Hydrogen at the focus of a hard spheroid

Let r₁ and r₂ be the distances from z = −0.5 and z = 0.5 on the axis. An electron is kept to r₁ + r₂ < 1.5, with ψ = 0 on the boundary and H = −½∇² − 1/r₂, in atomic units. Enclose E, the lowest level with L_z = 1, in the 3D continuum.

Bounds are rounded outwards (lower ones down, upper ones up), as are the least and greatest ratios before they are added. Gaps come from the printed numbers.

Removing the wall gives E ≥ −1/8. The ball of radius 0.25 about the nucleus fits inside, so a local-energy bound in it gives E ≤ 154.2. The ball of radius 1.25 contains the cavity, so a local-energy bound in it gives E ≥ 4.9587.

With ξ, η = (r₁ ± r₂) and ψ = (x + iy) f(ξ)g(η), 2r₁r₂(H − ε)ψ/ψ = α(ξ) + β(η), where
  αf = (1 − ξ²)f″ − 4ξf′ − (½εξ² + ξ)f,
  βg = (η² − 1)g″ + 4ηg′ + (½εη² − η)g.
For positive f and g that vanish at the wall, min α + min β ≥ 0 proves E ≥ ε, and max α + max β ≤ 0 proves E ≤ ε, since (H − ε)ψ/ψ then has one sign (Barta). Put ξ = 1 + ½t in f and η = 1 − 2t in g, with derivatives in t from now on. When a quotient's numerator and denominator are expanded in t^j(1 − t)^(n − j), it is a weighted mean of the ratios of their coefficients.

At ε = 25:
  αf = −(4t + t²)f″ − (8 + 4t)f′ − (13.5 + 13t + 3.125t²)f, and a finite α needs f″(1) = −(12/5)f′(1),
  f = (1 − t)(11 − 6t) = 11 − 17t + 6t²,
  α = (−12.5 − 2t + 43.625t² + 18.75t³)/(11 − 6t),
  with ratios −12.5/11 ≈ −1.136, −39.5/27 ≈ −1.463, 2.125/21 ≈ 0.101, 47.875/5 ≈ 9.575.
  βg = −(t − t²)g″ − (2 − 4t)g′ + (11.5 − 48t + 50t²)g,
  g = 3 + 14t + 8t² − 39t³ − 10t⁴ + 38t⁵ − 9t⁶ − 3t⁷,
  β = (6.5 + 25t + 118t² − 634.5t³ + 737t⁴ + 865t⁵ − 2745.5t⁶ + 2087.5t⁷ − 306t⁸ − 150t⁹)/(3 + 14t + 8t² − 39t³ − 10t⁴ + 38t⁵ − 9t⁶ − 3t⁷),
  with ratios 6.5/3 ≈ 2.167, 83.5/41 ≈ 2.037, 552/228 ≈ 2.421, 1437.5/661 ≈ 2.175, 1627/1086 ≈ 1.498, 1731.5/1041 ≈ 1.663, 1470.5/579 ≈ 2.540, 305.5/181 ≈ 1.688, 55/30 ≈ 1.833, 3/2 ≈ 1.500.
Since −1.47 + 1.49 > 0, E ≥ 25.

At ε = 30:
  αf = −(4t + t²)f″ − (8 + 4t)f′ − (16 + 15.5t + 3.75t²)f,
  f = (1 − t)(12 − 7t − t² + t³) = 12 − 19t + 6t² + 2t³ − t⁴,
  α = (−40 + 10t + 7.5t² − 2.25t³ − 11.75t⁴ − 3.75t⁵)/(12 − 7t − t² + t³),
  with ratios −40/12 ≈ −3.333, −190/53 ≈ −3.585, −352.5/91 ≈ −3.874, −319.75/76 ≈ −4.207, −153.75/31 ≈ −4.960, −40.25/5 ≈ −8.050.
  βg = −(t − t²)g″ − (2 − 4t)g′ + (14 − 58t + 60t²)g,
  g = 3 + 17t + 16t² − 48t³ − 49t⁴ + 103t⁵ − 42t⁶ + 2t⁷,
  β = (8 + 36t + 154t² − 464t³ − 1404t⁴ + 7288t⁵ − 11882t⁶ + 8784t⁷ − 2636t⁸ + 120t⁹)/(3 + 17t + 16t² − 48t³ − 49t⁴ + 103t⁵ − 42t⁶ + 2t⁷),
  with ratios 8/3 ≈ 2.667, 108/44 ≈ 2.455, 730/260 ≈ 2.808, 2294/792 ≈ 2.896, 2070/1329 ≈ 1.558, 2226/1266 ≈ 1.758, 2028/684 ≈ 2.965, 396/204 ≈ 1.941, 72/32 ≈ 2.250, 4/2 ≈ 2.000.
Since −3.33 + 2.97 < 0, E ≤ 30.

Polynomials fitted to flatten α and β do better, and are checked exactly. Numerical solutions guide the fits and each ε. The ranges are taken at ε ≈ E, and gaps are relative to the rise 27.6 above the free level.
degree | range of α | range of β | lower | upper | relative gap | seconds
2 | 9.4 | 4.6 | 22 | 47 | 0.91 | 0.1
3 | 1.6 | 3.8 | 23 | 41 | 0.65 | 0.2
4 | 0.20 | 0.69 | 26.7 | 28.4 | 0.062 | 0.2
6 | 0.0012 | 0.053 | 27.411 | 27.498 | 0.0032 | 0.1
8 | 4.1e-6 | 0.0025 | 27.4524 | 27.4565 | 1.5e-4 | 0.2
11 | 1.2e-10 | 2.8e-5 | 27.454399 | 27.454445 | 1.7e-6 | 0.2
15 | 3.1e-14 | 7.3e-9 | 27.454421786 | 27.454421799 | 4.7e-10 | 0.3
α and β approach the separation constants −2.110 and 2.110 (uncertified).

Scaling the wall and both foci together:
focus's z | lower | upper
0.35 | 57.19508 | 57.19509
0.45 | 34.13020 | 34.13021
0.5 | 27.45442 | 27.45443
0.7 | 13.61401 | 13.61402